A one-dimensional mixture of four Bose gases and one Fermi gas with contact repulsion

Spinless particles fill an infinite line, with ħ = 1, total density 1 and pair potentials λc δ(x − x′). We bound the ground-state energy per particle, E, at λ = 0.02, 0.1, 0.5 and 10.

Species | Density | Mass | c with A | c with B | c with C | c with D | c with E
A (boson) | 0.2 | 1 | 6 | 4 | 1 | 0 | 1
B (boson) | 0.2 | 1 | 4 | 4 | 3 | 5 | 0
C (boson) | 0.2 | 1 | 1 | 3 | 4 | 3 | 2
D (boson) | 0.1 | 1 | 0 | 5 | 3 | 5 | 2
E (fermion) | 0.3 | 1 | 1 | 0 | 2 | 2 | –

Bounds on E and e(γ) are rounded outwards (lower ones down, upper ones up). Gaps come from the printed numbers.

A Lieb–Liniger gas of density n, inverse mass μ and coupling g has the energy density μn³e(γ)/2, with γ = g/(μn). Here e rises from γ at weak coupling to π²/3, and is enclosed from its integral equation, at the unrounded γ. The lowest state of any symmetry is bosonic, so this is a lower bound for any set of species that share μ and g. Split H into such pieces, where the μ's of those that hold a species add to at most its 1/mass, and the g's of those that hold a pair to at most its λc. The pieces' energies add to a lower bound. Like fermions never meet, so their coupling counts as ∞.

λ | Piece | n | μ | g | γ | e(γ) ≥ | Energy
0.02 | ABC | 0.6 | 0.27 | 0.02 | 0.123 | 0.10603 | 0.00309
0.02 | BCD | 0.5 | 0.56 | 0.04 | 0.143 | 0.12126 | 0.00424
0.02 | CDE | 0.6 | 0.014 | 0.02 | 2.38 | 1.1753 | 0.00178
0.02 | AB | 0.4 | 0.168 | 0.02 | 0.298 | 0.23441 | 0.00126
0.02 | AE | 0.5 | 0.011 | 0.02 | 3.64 | 1.5063 | 0.00104
0.02 | DE | 0.4 | 0.0063 | 0.02 | 7.94 | 2.1402 | 0.00043
0.02 | A | 0.2 | 0.551 | 0.06 | 0.544 | 0.39294 | 0.00087
0.02 | D | 0.1 | 0.4197 | 0.02 | 0.477 | 0.35148 | 0.00007
0.02 | E | 0.3 | 0.9687 | ∞ | ∞ | 3.2898 | 0.04302
So E ≥ 0.0558. Unused coupling: AB 0.04, BD 0.06, CE 0.02.
0.1 | ABC | 0.6 | 0.3 | 0.1 | 0.556 | 0.39957 | 0.01295
0.1 | BCD | 0.5 | 0.32 | 0.1 | 0.625 | 0.44027 | 0.00881
0.1 | CDE | 0.6 | 0.14 | 0.2 | 2.38 | 1.1753 | 0.01777
0.1 | AB | 0.4 | 0.372 | 0.2 | 1.34 | 0.79697 | 0.00949
0.1 | AE | 0.5 | 0.05 | 0.1 | 4.00 | 1.5844 | 0.00495
0.1 | A | 0.2 | 0.278 | 0.2 | 3.60 | 1.4975 | 0.00167
0.1 | D | 0.1 | 0.54 | 0.2 | 3.70 | 1.5213 | 0.00041
0.1 | E | 0.3 | 0.81 | ∞ | ∞ | 3.2898 | 0.03597
So E ≥ 0.0920. Unused coupling: AB 0.1, BC 0.1, BD 0.4.
0.5 | ABC | 0.6 | 0.28 | 0.5 | 2.98 | 1.345 | 0.0407
0.5 | BCD | 0.5 | 0.25 | 0.5 | 4.00 | 1.584 | 0.0248
0.5 | CDE | 0.6 | 0.47 | 1 | 3.55 | 1.485 | 0.0754
0.5 | AB | 0.4 | 0.47 | 1 | 5.32 | 1.819 | 0.0274
0.5 | AE | 0.5 | 0.2 | 0.5 | 5.00 | 1.768 | 0.0221
0.5 | A | 0.2 | 0.05 | 1 | 100 | 3.162 | 0.0006
0.5 | D | 0.1 | 0.28 | 1 | 35.7 | 2.951 | 0.0004
0.5 | E | 0.3 | 0.33 | ∞ | ∞ | 3.289 | 0.0147
So E ≥ 0.206. Unused coupling: AB 0.5, BC 0.5, BD 2.
10 | ACE | 0.7 | 0.77 | 10 | 18.6 | 2.687 | 0.3548
10 | CDE | 0.6 | 0.23 | 10 | 72.5 | 3.115 | 0.0774
10 | AB | 0.4 | 0.23 | 14 | 152 | 3.205 | 0.0236
10 | BD | 0.3 | 0.768 | 25.8 | 112 | 3.175 | 0.0329
10 | B | 0.2 | 0.002 | 0.2 | 500 | 3.263 | 0.00003
10 | D | 0.1 | 0.002 | 14.2 | 71000 | 3.288 | 3×10⁻⁶
So E ≥ 0.488. Unused coupling: AA 36, AB 26, BC 30, BD 24.2, CC 20, CD 20, DE 10.

From above, a group of species shares one Lieb–Liniger wavefunction, with μ averaged over its particles and g over its pairs. Groups that overlap are independent, and add the mean field λc n n′ for each two of their species. Separate domains divide the line; n is then the density inside one, and its energy is weighted by its share.

λ | Group | Domain (share) | n | μ | g | γ | e(γ) ≤ | Energy
0.02 | A | 1 (1) | 0.2 | 1 | 0.12 | 0.600 | 0.4259 | 0.00170
0.02 | BCD | 1 (1) | 0.5 | 1 | 0.0744 | 0.149 | 0.1259 | 0.00787
0.02 | E | 1 (1) | 0.3 | 1 | ∞ | ∞ | 3.290 | 0.04442
Mean field adds 0.00880, so E ≤ 0.0628.
0.1 | A | 1 (1) | 0.2 | 1 | 0.6 | 3.00 | 1.353 | 0.00541
0.1 | BCD | 1 (1) | 0.5 | 1 | 0.372 | 0.744 | 0.5071 | 0.03169
0.1 | E | 1 (1) | 0.3 | 1 | ∞ | ∞ | 3.290 | 0.04442
Mean field adds 0.04400, so E ≤ 0.1256.
0.5 | A | 1 (0.43) | 20/43 | 1 | 3 | 6.45 | 1.978 | 0.0428
0.5 | CD | 1 (0.43) | 30/43 | 1 | 11/6 | 2.63 | 1.250 | 0.0913
0.5 | B | 2 (0.57) | 20/57 | 1 | 2 | 5.70 | 1.877 | 0.0231
0.5 | E | 2 (0.57) | 10/19 | 1 | ∞ | ∞ | 3.290 | 0.1367
Mean field adds 0.0465, so E ≤ 0.341.
10 | A | 1 (0.28) | 5/7 | 1 | 60 | 84.0 | 3.139 | 0.1602
10 | D | 1 (0.28) | 5/14 | 1 | 50 | 140 | 3.198 | 0.0204
10 | B | 2 (0.45) | 4/9 | 1 | 40 | 90.0 | 3.149 | 0.0622
10 | E | 2 (0.45) | 2/3 | 1 | ∞ | ∞ | 3.290 | 0.2193
10 | C | 3 (0.27) | 20/27 | 1 | 40 | 54.0 | 3.060 | 0.1679
So E ≤ 0.630.

Method | λ = 0.02 | λ = 0.1 | λ = 0.5 | λ = 10
E ≥, pieces of one species (0.04 s per λ) | 0.0488 | 0.0591 | 0.074 | 0.084
E ≥, pieces of up to two species (0.1 s) | 0.0538 | 0.0815 | 0.160 | 0.295
E ≥, pieces of up to three species (0.2 s) | 0.0558 | 0.0920 | 0.206 | 0.488
E ≥, pieces of up to four species (0.2 s) | 0.0558 | 0.0920 | 0.206 | 0.488
E ≥, pieces of up to five species (0.2 s) | 0.0558 | 0.0920 | 0.206 | 0.488
E ≤, all independent | 0.0633 | 0.1312 | 0.435 | 7.285
E ≤, one group | 1.6450 | 1.6450 | 1.645 | 1.645
E ≤, all apart | 0.1608 | 0.3466 | 0.773 | 1.550
E ≤, best grouping | 0.0628 | 0.1256 | 0.341 | 0.630
best gap/upper bound | 11% | 27% | 40% | 23%